Moment hierarchy for the mixed-field Ising antiferromagnet on a five-coordinated trigonal net, J = (1, 0.5, 0.4), g = 1.5, h = 1

Spins 1/2 with Pauli matrices X, Y, Z sit on an infinite five-coordinated trigonal net. Its 3D cell has six sites (A1 to A6), and A5(−1,0,0) is A5 shifted by (−1,0,0) cells. Each cell's 15 bonds form three symmetry classes:
class 1, J₁ = 1: A1–A5(−1,0,0), A2–A4(0,0,−1), A3–A6(−1,1,1) (making dimers)
class 2, J₂ = 0.5: A1–A3, A1–A4, A2–A5, A2–A6, A3–A4, A5–A6 (making triangles)
class 3, J₃ = 0.4: A1–A2, A1–A6(−1,1,0), A2–A3(0,−1,−1), A3–A5(−1,1,0), A4–A5, A4–A6(0,1,1) (making hexagons)
H = Σ J ZᵢZⱼ − h Σ Xᵢ − g Σ Zᵢ counts each bond once, with g = 1.5 and h = 1. Bound the ground-state energy per site, e.

Bounds and proved ranges are rounded outwards (lower ends down, upper ends up). Gaps and percentages come from the printed numbers.

Let z₁, z₂, z₃ be the means of ⟨ZZ⟩ over each class, x that of ⟨X⟩ over the sites and m that of ⟨Z⟩ over the sites. Then e = 0.5 z₁ + 0.5 z₂ + 0.4 z₃ − x − 1.5 m. A site's X term anticommutes with its half of its bonds plus its Z term, of norm 2.9. Their squares add, so e ≥ −√(1² + 2.9²) ≥ −3.0676.

Any state bounds e from above. These repeat a unit along the given cell vectors, perhaps with commuting or disjoint gates on top, so that interval arithmetic can evaluate them on the infinite lattice.
optimized unit | repeated by | e ≤
twelve unentangled spins | (1,0,0) (1,−1,1) (0,1,1) | −1.3576
twelve spins with 30 commuting gates exp(−iθSᶻSᶻ), one a bond, in local axes | (1,0,0) (1,−1,1) (0,1,1) | −1.4153
one 12-site cluster | (1,1,0) (1,0,1) (0,1,1) | −1.4037
two 12-site clusters joined by three 4-site and four 3-site gates | (1,0,1) (1,0,−1) (0,2,0) | −1.4258

The matrix ⟨P†Q⟩ over any list of operators is positive semidefinite in every state. A ground state averaged over symmetries keeps its energy, so entries can be equated under translations and 12 point operations, and many vanish or coincide by spin symmetries and time reversal. Optimizing over the remaining entries, or moments, is a semidefinite program, whose dual certificate is verified in interval arithmetic. The list is centred on A1, with 1 included, and reach is the sum of an operator's sites' distances from the centre, in bonds. For example, with A1, A5(−1,0,0), A3, A2 as sites 0 to 3, the matrix's real part includes
P \ Q | Z₀ | Z₁ | Z₂ | Z₃ | iY₀
Z₀ | 1 | z₁ | z₂ | z₃ | x
Z₁ | z₁ | 1 | ⟨Z₁Z₂⟩ | ⟨Z₁Z₃⟩ | 0
Z₂ | z₂ | ⟨Z₁Z₂⟩ | 1 | ⟨Z₂Z₃⟩ | 0
Z₃ | z₃ | ⟨Z₁Z₃⟩ | ⟨Z₂Z₃⟩ | 1 | 0
iY₀ | x | 0 | 0 | 0 | 1

rung | operators added (how many) | moments | e ≥ | relative gap to −1.4258 | uncertified z₁, z₂, z₃, x, m | seconds
1 | X, Y, Z to reach 1 (18); H's own bond strings to reach 1 (5) | 53 | −1.5639 | 9.7% | −0.51, −0.27, −0.48, 0.66, 0.21 | <0.1
2 | X, Y, Z to reach 2 (66); H's own bond strings to reach 4 (33) | 522 | −1.4897 | 4.5% | −0.36, −0.19, −0.26, 0.70, 0.28 | 0.2
3 | other Pauli strings on bonds to reach 2 (48) | 1216 | −1.4660 | 2.8% | −0.31, −0.15, −0.21, 0.74, 0.28 | 1
4 | X, Y, Z to reach 3 (174); H's own bond strings to reach 6 (101) | 3586 | −1.4581 | 2.3% | −0.30, −0.14, −0.19, 0.74, 0.28 | 22

Starting from rung 3's −1.4660, each group of operators is either dropped or extended by one shell, and the extensions' gains were used to choose rung 4:
operators | e ≥ if dropped | next reach (how many) | moments | e ≥ if extended
X, Y, Z | −1.5355 | 3 (174) | 2490 | −1.4592
H's own bond strings | −1.4686 | 5 (77) | 1886 | −1.4642
other Pauli strings on bonds | −1.4897 | not run | – | –
Dropping X, Y, Z costs most, 0.0695 or 173% of that rung's gap. Of the extensions that were run, that of X, Y, Z gains most, 0.0068 or 17% of that rung's gap.

Rung 4 raises the −3.0676 found by hand to −1.4581, with a separate certificate that isn't printed. So −1.4581 ≤ e ≤ −1.4258, which is 0.0682 to 0.1005 below the unentangled state's −1.3576. Diagonalizing 12 sites with periods (1,0,0) (1,−1,1) (0,1,1) gives an uncertified −1.4346. Minimizing and maximizing a mean under rung 3 and e ≤ −1.4258 bounds it too.
symmetry-averaged mean | rung 4, uncertified | best trial state | proved range
z₁ | −0.299 | −0.202 | −0.562 to −0.028
z₂ | −0.138 | −0.045 | −0.290 to 0.067
z₃ | −0.185 | −0.026 | not run
x | 0.742 | 0.826 | not run
m | 0.282 | 0.311 | 0.151 to 0.415
ZZ on A1–A5 (2 steps) | 0.245 | not run | −0.049 to 0.603
ZZ on A1–A2(−1,0,0) (2 steps) | 0.193 | not run | −0.019 to 0.356
ZZ on A1–A5(−1,0,−1) (3 steps) | 0.147 | not run | −0.432 to 0.676
ZZ on A1–A1(1,0,0) (3 steps) | −0.039 | not run | not run
ZZ on A1–A5(0,1,0) (4 steps) | 0.125 | not run | not run

At other values of h, rung 3 and a state with commuting gates, its repeating unit and angles chosen afresh for each row, give these bounds, beside some of the rung's uncertified means:
h | e ≥ | e ≤ | relative gap | x | ZZ on A1–A5
0.25 | −1.0661 | −0.9989 | 6.7% | 0.29 | 0.42
0.5 | −1.1616 | −1.0898 | 6.6% | 0.47 | 0.42
0.75 | −1.2968 | −1.2305 | 5.4% | 0.61 | 0.38
1.25 | −1.6620 | −1.6331 | 1.8% | 0.82 | 0.20
1.5 | −1.8740 | −1.8563 | 0.95% | 0.87 | 0.15
2 | −2.3214 | −2.3132 | 0.35% | 0.91 | 0.11